Interstitial ordering on the fcc lattice, with a hard core, V₅ and V₇

The infinite fcc lattice consists of the integer points (x, y, z) with x + y + z even, with metric R² = x² + y² + z². Each site has an occupation n = 0 or 1, and H = Σ V nᵢnⱼ, counting each pair once, with couplings labelled by symmetry class. No two particles may form a pair of class 1, 2, 3 or 4. The particles model guest atoms in the octahedral holes of an fcc host, ignoring any lower symmetry of the host.

class | R² | example | pairs per site
1 | 2 | (0,0,0) to (1,1,0) | 6
2 | 4 | (0,0,0) to (2,0,0) | 3
3 | 6 | (0,0,0) to (2,1,1) | 12
4 | 8 | (0,0,0) to (2,2,0) | 6
5 | 10 | (0,0,0) to (3,1,0) | 12
7 | 14 | (0,0,0) to (3,2,1) | 24

Bound the least energy per site E₀ at each filling θ from 0 to close packing, for (V₅, V₇) = (3, 2), (6, −1) and (1, −1).

With spatial averages θ = ⟨n⟩ and P = ⟨nᵢnⱼ⟩, the energy per site is E = 12V₅P₅ + 24V₇P₇. An inequality that holds in every state of a small cluster can be averaged over all the cluster's symmetry images. That makes it a linear constraint on these moments in any configuration, periodic or not. Below, a, b, c, … are the values on a cluster's sites, in order, and brackets give the classes of their pairs. Coexisting domains of two structures attain the chord between their points (θ, E). Kanamori's method proves a chord to be E₀ by writing E minus the chord as a sum of nonnegative terms.

For (3, 2), E = 36P₅ + 48P₇. A search of periodic cells suggests these structures, with moments (θ, P₅, P₇):
I: the empty lattice; (0, 0, 0); E = 0
II: particles only at (0,0,0), with periods (2,2,2), (2,−2,2), (−2,2,2) (16-site cell); (1/16, 0, 0); E = 0
III: particles only where 4x − y + 3z ≡ 0 mod 13 (13-site cell); (1/13, 1/52, 1/104); E = 15/13

Chord I–II is exact, as E = 36P₅ + 48P₇ ≥ 0.
On the 16-site cluster a (0,−1,−1), b (−1,0,−1), c (1,0,−1), d (0,1,−1), e (−1,−1,0), f (1,−1,0), g (0,0,0), k (2,0,0), l (−1,1,0), m (1,1,0), o (0,2,0), p (0,−1,1), r (−1,0,1), s (1,0,1), t (0,1,1), u (0,0,2) [108 pairs excluded; ao, au, bk, bu, cu, du, ek, eo, fo, kl, kr, op in class 5], the integer N = a+b+c+d+e+f+g+k+l+m+o+p+r+s+t+u has ⟨N⟩ = 16θ and ⟨N²⟩ = 16θ + 24P₅, so (N−1)(N−2) ≥ 0 gives L₁ = 1 − 16θ + 12P₅ ≥ 0.
On the 19-site cluster a (0,−1,−1), b (−1,0,−1), c (1,0,−1), d (0,1,−1), e (1,−1,0), f (0,0,0), g (2,0,0), k (−1,1,0), l (1,1,0), m (0,2,0), o (2,2,0), p (0,−1,1), r (−1,0,1), s (1,0,1), t (0,1,1), u (2,1,1), v (1,2,1), w (0,0,2), β (1,1,2), add these lines, whose means follow the arrows:
  2w − (a + b + c + d + e + f + g + k + l + m + o + p + r + s + t + u + v + β) → −16θ
  am + bg + cβ + dβ + em + eo + ev + gk + gr + ko + ku + mp + pv + ru − 2(aw + bw + cw + dw) → 6P₅
  3(ao + bo) + av + aβ + bu + bβ + op + or → 12P₇
  au + bv − 2ow → 0, in a further class 6, with R² = 12
Over 51 allowed states the least sum is −1, so L₂ = 1 − 16θ + 6P₅ + 12P₇ ≥ 0.
Chord II–III is exact, as E − (80θ − 5) = L₁ + 4L₂ ≥ 0.
On a (1,0,−1), b (0,0,0), c (2,0,0), d (1,3,0), e (1,0,1) [ab, ac, ae, bc, be, ce excluded; ad, bd, cd, de in 5], N = a+b+c−d+e has ⟨N⟩ = 3θ and ⟨N²⟩ = 5θ − 8P₅, so N(N−1) ≥ 0 gives L₃ = θ − 4P₅ ≥ 0.
Also 1/13 − θ = (1/13)L₁ + (3/13)L₃, so III is close-packed.

So at chemical potential μ the ground state has θ = 1/16 for 0 < μ < 80. A linear program at fixed θ also bounds E₀, starting from the range that the one-site moment leaves each term alone (Fréchet's inequalities). The table gives its bound at the θ of II and III as larger clusters are admitted, and the worst gap there, relative to |E| = 15/13 of III.

θ | 1/16 | 1/13 | gap
each term alone (Fréchet) | 0 | 0 | 100%
plus L on ≤ 5 sites | 0 | 0 | 100%
plus L on ≤ 16 sites | 0 | 9/13 | 40%
plus L on ≤ 19 sites | 0 | 15/13 | 0

For (6, −1), E = 72P₅ − 24P₇. The candidates are:
I: θ = 0, E = 0
IV: particles only where 4x + 5y + 2z ≡ 0 mod 20 (20-site cell); (1/20, 0, 1/120); E = −1/5
II: θ = 1/16, E = 0
III: θ = 1/13, E = 15/13

On a (2,−1,−1), b (1,0,−1), c (0,1,−1), d (−1,2,−1), e (1,−1,0), f (2,0,0), g (−1,1,0), k (0,2,0), l (0,−1,1), m (−1,0,1), o (2,1,1), p (1,2,1), r (−1,−1,2), s (0,0,2), t (1,1,2), u (2,2,2), add:
  a + d + r + u → 4θ
  −(ag + ak + am + ap + as + at + br + bu + cr + cu + de + df + dl + do + ds + dt + eu + fr + gu + kr + lu + mu + or + pr) → −24P₇
Over 76 allowed states the least sum is 0, so L₄ = θ − 6P₇ ≥ 0.
Chord I–IV is exact, as E + 4θ = 4L₄ + 72P₅ ≥ 0.
On a (1,0,−1), b (0,1,−1), c (2,1,−1), d (1,2,−1), e (1,−1,0), f (0,0,0), g (2,0,0), k (−1,1,0), l (1,1,0), m (0,2,0), o (2,2,0), p (0,−1,1), r (2,−1,1), s (−1,0,1), t (1,0,1), u (0,1,1), v (2,1,1), w (1,2,1), β (1,−1,2), γ (0,0,2), ζ (2,0,2), η (1,1,2), κ (0,2,2), ξ (2,2,2), add:
  12ξ − (d + β) − 2(a + b + c + e + f + g + k + l + m + o + p + r + s + t + u + v + w + γ + ζ + η + κ) → −32θ
  2(aγ + aζ + aη + bγ + bη + bκ + ck + cζ + cη + em + eo + ew + gk + gs + ko + kv + mp + or + pw + pκ + rs + rw + sv + sζ) + aβ + de + dη + dκ + wβ + βκ → 54P₅
  2(aκ + bζ + cs + cγ + cκ + eκ + kr + kζ + mr + op + os + rκ) + bβ + cβ + dp + dr + dγ + dζ + mβ + oβ − 12(aξ + bξ + eξ + kξ + pξ + sξ) → −40P₇
  2(br + cp + gκ + mζ + oγ) + ds + kβ − 12fξ → 0, in class 6
Over 128 allowed states the least sum is −2, so L₅ = 1 − 16θ + 27P₅ − 20P₇ ≥ 0.
Chord IV–II is not proved: E − (16θ − 30/29) = (16/29)L₄ + (30/29)L₅ + (1278/29)P₅ ≥ 0 falls 1/29 short, at moments (3/58, 0, 1/116) for which no structure was found.
On a (0,0,−2), b (0,−1,−1), c (−1,0,−1), d (1,0,−1), e (0,1,−1), f (2,1,−1), g (1,2,−1), k (0,−2,0), l (−1,−1,0), m (1,−1,0), o (−2,0,0), p (0,0,0), r (2,0,0), s (−1,1,0), t (1,1,0), u (0,2,0), v (0,−1,1), w (−1,0,1), β (1,0,1), γ (0,1,1), ζ (2,1,1), η (1,2,1), κ (0,0,2), add:
  k + o − 2(a + b + c + d + e + l + m + p + r + s + t + u + v + w + β + γ + κ) → −32θ
  2(av + aw + aβ + aγ + bu + bκ + cr + cκ + dκ + eκ + ks + lr + lu + mo + mu + rs + rw + uv) − (do + ek + kt + kγ + ot + oβ) → 30P₅
  −3(fk + go + kζ + oη) → −12P₇
  2aκ − (ku + or) → 0, in a further class 8, with R² = 16
Over 91 allowed states the least sum is −2, so L₆ = 1 − 16θ + 15P₅ − 6P₇ ≥ 0.
Chord II–III is exact, as E − (80θ − 5) = L₁ + 4L₆ ≥ 0.
At θ = 1/13 the linear program's bound, with Fréchet's inequalities always kept, drops from 15/13 to 14/13 without L₆. No other single L matters there.

For (1, −1), E = 12P₅ − 24P₇. The candidates are:
I: θ = 0, E = 0
IV: θ = 1/20, E = −1/5
V: particles only where 6x + 5y + 3z ≡ 0 mod 15 (15-site cell); (1/15, 1/90, 1/90); E = −2/15
III: θ = 1/13, E = 0

Chord I–IV is exact, as E + 4θ = 4L₄ + 12P₅ ≥ 0.
Chord IV–V is not proved: E − (4θ − 12/29) = (76/29)L₄ + (12/29)L₅ + (24/29)P₅ ≥ 0 falls 2/145 short, at moments (3/58, 0, 1/116) for which no structure was found.
On a (1,0,−1), b (0,1,−1), c (2,0,0), d (0,2,0), e (3,3,0), f (1,0,1), g (0,1,1), add:
  e → θ
  −(ce + de) → −2P₅
  −(ae + be + ef + eg) → −4P₇
Over 14 allowed states the least sum is 0, so L₇ = θ − 2P₅ − 4P₇ ≥ 0.
On a (1,0,−1), b (0,1,−1), c (1,−1,0), d (0,0,0), e (2,0,0), f (−1,1,0), g (1,1,0), k (0,2,0), l (2,2,0), m (0,−1,1), o (−1,0,1), p (1,0,1), r (0,1,1), s (2,1,1), t (1,2,1), u (0,0,2), v (2,0,2), w (1,1,2), β (0,2,2), γ (2,2,2), add:
  3γ − (a + b + c + d + e + f + g + k + l + m + o + p + r + s + t + u + v + w + β) → −16θ
  au + av + aw + bu + bw + bβ + ck + cl + ct + ef + eo + fl + fs + km + mt + mβ + os + ov → 18P₅
  aβ + bv + cβ + fv + lm + lo − 3(aγ + bγ + cγ + fγ + mγ + oγ) → −12P₇
  eβ + kv + lu − 3dγ → 0, in class 6
Over 55 allowed states the least sum is −1, so L₈ = 1 − 16θ + 18P₅ − 12P₇ ≥ 0.
Chord V–III is exact, as E − (13θ − 1) = 3L₇ + L₈ ≥ 0.
At θ = 1/20 the linear program's bound drops from −1/5 to −99/370 without L₄. No other single L matters there.

The searches whose results were kept took 2 s, with candidate clusters and inequalities already listed.